Two-electron density-matrix bounds for BH₃⁻, (7e, 7o)

The model geometry is C3v, with these bond lengths in Å: each B–H 1.23. Angle: H1–B–H2 119°. H is the Coulomb Hamiltonian of 7 electrons in the 7 natural orbitals of a ²A′ CASSCF/6-31G solution, with 1 inner orbital (1 a′) kept full. This finite model is defined by its integrals in double precision, and its lower bounds say nothing about the continuum.

Orbitals (Cs labels; main atomic weights):
1 (a′): σ(B–H); H 1s 55%, B 2s 45%
2 (a′): σ(B–H1); B 2p 46%, H1 1s 36%
3 (a″): σ(B–H2, B–H3); H2/H3 1s 54%, B 2p 46%
4 (a′): B 2p
5 (a′): σ*(B–H); B 2s 53%, H 1s 45%
6 (a′): σ*(B–H1); B 2p 54%, H1 1s 31%
7 (a″): σ*(B–H2, B–H3); B 2p 54%, H2/H3 1s 46%

The determinant Φ with occupations |2221000⟩ and unpaired spins up lies at −26.3170 hartree. E is H's lowest doublet eigenvalue, in millihartree (mEh) from there, and −E will be called the correlation energy. How closely does each positivity condition bound E, and what does it forbid?

Energy bounds are rounded outwards (lower ones down, upper ones up). The gaps and percentages that follow come from the printed numbers, and are rounded down where marked ≥.

⟨H⟩ is linear in the one- and two-electron density matrices (the moments), so its minimum under conditions that every state obeys is a lower bound, here certified in interval arithmetic. The minimizing moments are called the optimum. With annihilators a, occupations n = a†a and their total N, ⟨B†B⟩ ≥ 0 for any linear combination B of monomials aa (D), a†a† (Q) or a†a (G). For aaa (T1) or a†aa (T2), the three-electron terms cancel in ⟨B†B + BB†⟩ ≥ 0. With S_z = S = 1/2, the sum rules are ⟨X(N↑ − 4)⟩ = ⟨X(N↓ − 3)⟩ = ⟨XS₊⟩ = 0 for X = 1 or a†a. They fix 6 ↑↑, 12 ↑↓ and 3 ↓↓ electron pairs, and 3, 12 and 6 hole pairs. The 923 distinct moments fill blocks of these sizes.
operators | A′ | A″
D, Q, ΔS_z = 0 | 29 | 20
D, Q, ΔS_z = ±1 | 11 | 10
G, ΔS_z = 0 | 58 | 40
G, ΔS_z = ±1 | 29 | 20
T1, ΔS_z = ±1/2 | 75 | 72
T1, ΔS_z = ±3/2 | 15 | 20
T2, ΔS_z = ±1/2 | 260 | 230
T2, ΔS_z = ±3/2 | 75 | 72

H couples Φ by V = 55 mEh to a function with occupations |1221100⟩ that lies Δ = 899 above it, so those two alone reach about Δ/2 − √(V² + Δ²/4) = −3.4. Full CI (404 ²A′ functions) gives a state Ψ with the leading weights |2221000⟩ 0.965, |1221100⟩ 0.0048, |1121110⟩ 0.0044, |1211101⟩ 0.0044, |2021020⟩ 0.0033, |2201002⟩ 0.0033 and occupations 1.980, 1.978, 1.978, 1.000, 0.028, 0.018, 0.018. Ψ proves E ≤ −47.2702 and is numerically exact, so a lower bound's gap to that is its own slack. Among cheaper upper bounds, CISD (89 functions) gives −46.14, CISDT (239 functions) gives −46.56 and CISDTQ (361 functions) gives −47.2640, with excitations counted by orbital occupations.

In the ladder, Pauli caps each spin orbital at one electron. An eigenvalue is the least value of a condition's mean square over B with coefficients of norm 1, and the last column has those below −10⁻⁵ of the next two conditions, at each optimum.
conditions | E ≥ | gap | gap over −E | seconds | eigenvalues
D | −2176 | 2128.7298 | 4503% | 0.4 | Q −1.6, G −4.4
D+Pauli | −1410 | 1362.7298 | 2883% | 0.3 | Q −0.96, G −2.9
DQ | −105.5 | 58.2298 | 123% | 0.6 | G −0.20, T1 −0.053
DG | −58.71 | 11.4398 | 24% | 0.7 | Q −0.013, T1 −0.015
DQG | −56.20 | 8.9298 | 19% | 0.7 | T1 −0.0069, T2 −0.0096
DQG+T1 | −48.523 | 1.2528 | 2.7% | 1.4 | T2 −0.0012
DQG+T2 | −47.3345 | 0.0643 | 0.14% | 6.7 | –
DQG+T1+T2 | −47.3343 | 0.0641 | 0.14% | 9.1 | –

D alone lets orbital 1 [σ(B–H)] hold 3.35 electrons, and Pauli closes 36% of the D gap.

The D+Pauli optimum violates Q, for example on orbitals 1 [σ(B–H)] and 2 [σ(B–H1)]. Take B₁ = a†₁↑a†₁↓ and B₂ = a†₂↑a†₂↓.
rounded mean of | Ψ | D+Pauli
B₁†B₁ = (1−n₁↑)(1−n₁↓) = 1 − n₁↑ − n₁↓ + n₁↑n₁↓ | 0.003 | 0.370
B₂†B₂ = (1−n₂↑)(1−n₂↓) = 1 − n₂↑ − n₂↓ + n₂↑n₂↓ | 0.006 | 0.341
B₁†B₂ = a₁↓a₁↑a†₂↑a†₂↓ = a†₂↑a†₂↓a₁↓a₁↑ | 0.003 | −0.978
In the last column the cross term's size exceeds the Cauchy–Schwarz limit √(0.370×0.341) = 0.355. For B = B₁ + B₂, ⟨B†B⟩ = 0.370 + 0.341 − 2×0.978 = −1.245, against 0.015 in Ψ. In all, Q closes 96% of the D+Pauli gap. Imposing this 2×2 block alone gives E ≥ −1375, or 2.7% of the gain from Q. All of Q on these 2 orbitals gives E ≥ −1195, or 16% of that gain.

The DQ optimum violates G, for example on orbitals 1 [σ(B–H)], 2 [σ(B–H1)], 5 [σ*(B–H)] and 6 [σ*(B–H1)]. Take B₁ = a†₅↓a₁↓, B₂ = a†₂↓a₆↓ and B₃ = a†₂↑a₆↑.
rounded mean of | Ψ | DQ
B₁†B₁ = n₁↓(1−n₅↓) = n₁↓ − n₁↓n₅↓ | 0.982 | 0.976
B₂†B₂ = (1−n₂↓)n₆↓ = n₆↓ − n₂↓n₆↓ | 0.006 | 0.013
B₃†B₃ = (1−n₂↑)n₆↑ = n₆↑ − n₂↑n₆↑ | 0.006 | 0.012
B₁†B₂ = a†₁↓a₅↓a†₂↓a₆↓ = a†₁↓a†₂↓a₆↓a₅↓ | 0.006 | 0.123
B₁†B₃ = a†₁↓a₅↓a†₂↑a₆↑ = a†₁↓a†₂↑a₆↑a₅↓ | 0.037 | 0.129
B₂†B₃ = a†₆↓a₂↓a†₂↑a₆↑ = −a†₂↑a†₆↓a₆↑a₂↓ | 0.000 | −0.012
For B = B₁ − 3B₂ − 3B₃, the last column gives ⟨B†B⟩ = 0.976 + 9×0.013 + 9×0.012 − 6×0.123 − 6×0.129 − 18×0.012 = −0.527, against 0.832 in Ψ. In all, G closes 85% of the DQ gap. Imposing this 3×3 block alone gives E ≥ −103.7, or 3.7% of the gain from G. All of G on these 4 orbitals gives E ≥ −90.5, or 30% of that gain.

The DG optimum violates Q, for example on orbitals 1 [σ(B–H)], 3 [σ(B–H2, B–H3)], 6 [σ*(B–H1)] and 7 [σ*(B–H2, B–H3)]. Take B₁ = a†₆↑a†₆↓, B₂ = a†₇↑a†₇↓, B₃ = a†₃↑a†₃↓ and B₄ = a†₁↑a†₁↓.
rounded mean of | Ψ | DG
B₁†B₁ = (1−n₆↑)(1−n₆↓) = 1 − n₆↑ − n₆↓ + n₆↑n₆↓ | 0.9863 | 0.9844
B₂†B₂ = (1−n₇↑)(1−n₇↓) = 1 − n₇↑ − n₇↓ + n₇↑n₇↓ | 0.9863 | 0.9844
B₃†B₃ = (1−n₃↑)(1−n₃↓) = 1 − n₃↑ − n₃↓ + n₃↑n₃↓ | 0.0063 | 0.0069
B₄†B₄ = (1−n₁↑)(1−n₁↓) = 1 − n₁↑ − n₁↓ + n₁↑n₁↓ | 0.0027 | 0.0039
B₁†B₂ = a₆↓a₆↑a†₇↑a†₇↓ = a†₇↑a†₇↓a₆↓a₆↑ | 0.0023 | 0.0060
B₁†B₃ = a₆↓a₆↑a†₃↑a†₃↓ = a†₃↑a†₃↓a₆↓a₆↑ | −0.0164 | −0.0274
B₁†B₄ = a₆↓a₆↑a†₁↑a†₁↓ = a†₁↑a†₁↓a₆↓a₆↑ | −0.0227 | −0.0510
B₂†B₃ = a₇↓a₇↑a†₃↑a†₃↓ = a†₃↑a†₃↓a₇↓a₇↑ | −0.0582 | −0.0676
B₂†B₄ = a₇↓a₇↑a†₁↑a†₁↓ = a†₁↑a†₁↓a₇↓a₇↑ | −0.0227 | −0.0510
B₃†B₄ = a₃↓a₃↑a†₁↑a†₁↓ = a†₁↑a†₁↓a₃↓a₃↑ | 0.0033 | 0.0004
For B = B₁ + B₂ + 7B₃ + 9B₄, the last column gives ⟨B†B⟩ = 0.9844 + 0.9844 + 49×0.0069 + 81×0.0039 + 2×0.0060 − 14×0.0274 − 18×0.0510 − 14×0.0676 − 18×0.0510 + 126×0.0004 = −0.4808, against 1.0588 in Ψ. In all, Q closes 22% of the DG gap. Imposing this 4×4 block alone gives E ≥ −58.57, or 5.6% of the gain from Q. All of Q on these 4 orbitals gives E ≥ −58.56, or 6.0% of that gain.

The DQG optimum violates T1, for example on orbitals 1 [σ(B–H)], 2 [σ(B–H1)], 3 [σ(B–H2, B–H3)], 5 [σ*(B–H)] and 7 [σ*(B–H2, B–H3)]. Take B₁ = a₇↓a₂↑a₁↑ and B₂ = a₅↓a₃↑a₂↑ (braces are anticommutators).
rounded mean of | Ψ | DQG
{B₁†, B₁} = n₁↑n₂↑n₇↓ + (1−n₁↑)(1−n₂↑)(1−n₇↓) = 1 − n₁↑ − n₂↑ − n₇↓ + n₁↑n₂↑ + n₁↑n₇↓ + n₂↑n₇↓ | 0.0057 | 0.0056
{B₂†, B₂} = n₂↑n₃↑n₅↓ + (1−n₂↑)(1−n₃↑)(1−n₅↓) | 0.0043 | 0.0003
{B₁†, B₂} = −[n₂↑ + (1−n₂↑)]a†₁↑a†₇↓a₅↓a₃↑ = −a†₁↑a†₇↓a₅↓a₃↑ | 0.0036 | 0.0035
In the last column the cross term's size exceeds the Cauchy–Schwarz limit √(0.0056×0.0003) = 0.0013. For B = B₁ − 2B₂, ⟨B†B + BB†⟩ = 0.0056 + 4×0.0003 − 4×0.0035 = −0.0072, against 0.0085 in Ψ. In all, T1 closes 86% of the DQG gap. Imposing this 2×2 block alone gives E ≥ −56.17, or 0.4% of the gain from T1. All of T1 on these 5 orbitals gives E ≥ −54.59, or 21% of that gain.

The DQG optimum violates T2, for example on orbitals 1 [σ(B–H)], 4 [B 2p] and 5 [σ*(B–H)]. Take B₁ = a†₄↑a₄↓a₁↓ and B₂ = a†₁↑a₅↓a₁↓.
rounded mean of | Ψ | DQG
{B₁†, B₁} = n₁↓(1−n₄↑)n₄↓ + (1−n₁↓)n₄↑(1−n₄↓) = n₄↑ − n₁↓n₄↑ + n₁↓n₄↓ − n₄↑n₄↓ | 0.0097 | 0.0076
{B₂†, B₂} = (1−n₁↑)n₁↓n₅↓ + n₁↑(1−n₁↓)(1−n₅↓) | 0.0071 | 0.0000
{B₁†, B₂} = −[n₁↓ + (1−n₁↓)]a†₁↑a†₄↓a₅↓a₄↑ = −a†₁↑a†₄↓a₅↓a₄↑ | −0.0038 | −0.0035
In the last column B₂ has a mean square of about zero, which by Cauchy–Schwarz leaves no room for such a cross term. For B = B₁ + 2B₂, ⟨B†B + BB†⟩ = 0.0076 + 4×0.0000 − 4×0.0035 = −0.0064, against 0.0229 in Ψ. In all, T2 closes 99.3% of the DQG gap. Imposing this 2×2 block alone gives E ≥ −56.18, or 0.2% of the gain from T2. All of T2 on these 3 orbitals gives E ≥ −55.91, or 3.3% of that gain.

T2 closes 95% of the DQG+T1 gap. Its eigenvalue −0.0012 at that optimum belongs to B = 0.38 a†₄↓a₅↓a₄↑ + 0.29 a†₁↓a₂↓a₂↑ + 0.29 a†₁↓a₃↓a₃↑ + 0.25 a†₆↑a₅↑a₂↑ − 0.25 a†₇↑a₅↑a₃↑ + …

The optima's moments, here and above, are uncertified. In this selection, n with no arrow counts both spins, and S is an orbital's spin.
rounded mean of | Ψ | DQG+T1+T2 | DQG+T1 | DQG | DQ
n₁ | 1.980 | 1.980 | 1.980 | 1.976 | 1.956
n₂, n₃ | 1.978 | 1.978 | 1.977 | 1.974 | 1.958
n₄ | 1.000 | 1.000 | 1.001 | 1.000 | 1.002
n₅ | 0.028 | 0.028 | 0.029 | 0.028 | 0.046
n₆, n₇ | 0.018 | 0.018 | 0.019 | 0.024 | 0.040
a†₆↑a†₆↓a₂↓a₂↑ | −0.058 | −0.058 | −0.059 | −0.065 | −0.139
a†₅↑a†₅↓a₂↓a₂↑ | −0.041 | −0.041 | −0.042 | −0.048 | −0.049
a†₅↑a†₅↓a₁↓a₁↑ | −0.039 | −0.039 | −0.038 | −0.026 | −0.097
S₅·S₆ | −0.004 | −0.004 | −0.004 | −0.004 | −0.004

So −47.3343 ≤ E ≤ −47.2702. CISD provably holds at least 46.14/56.20 ≥ 82.0% of the correlation energy by DQG, and 46.14/47.3343 ≥ 97.4% by DQG+T1+T2.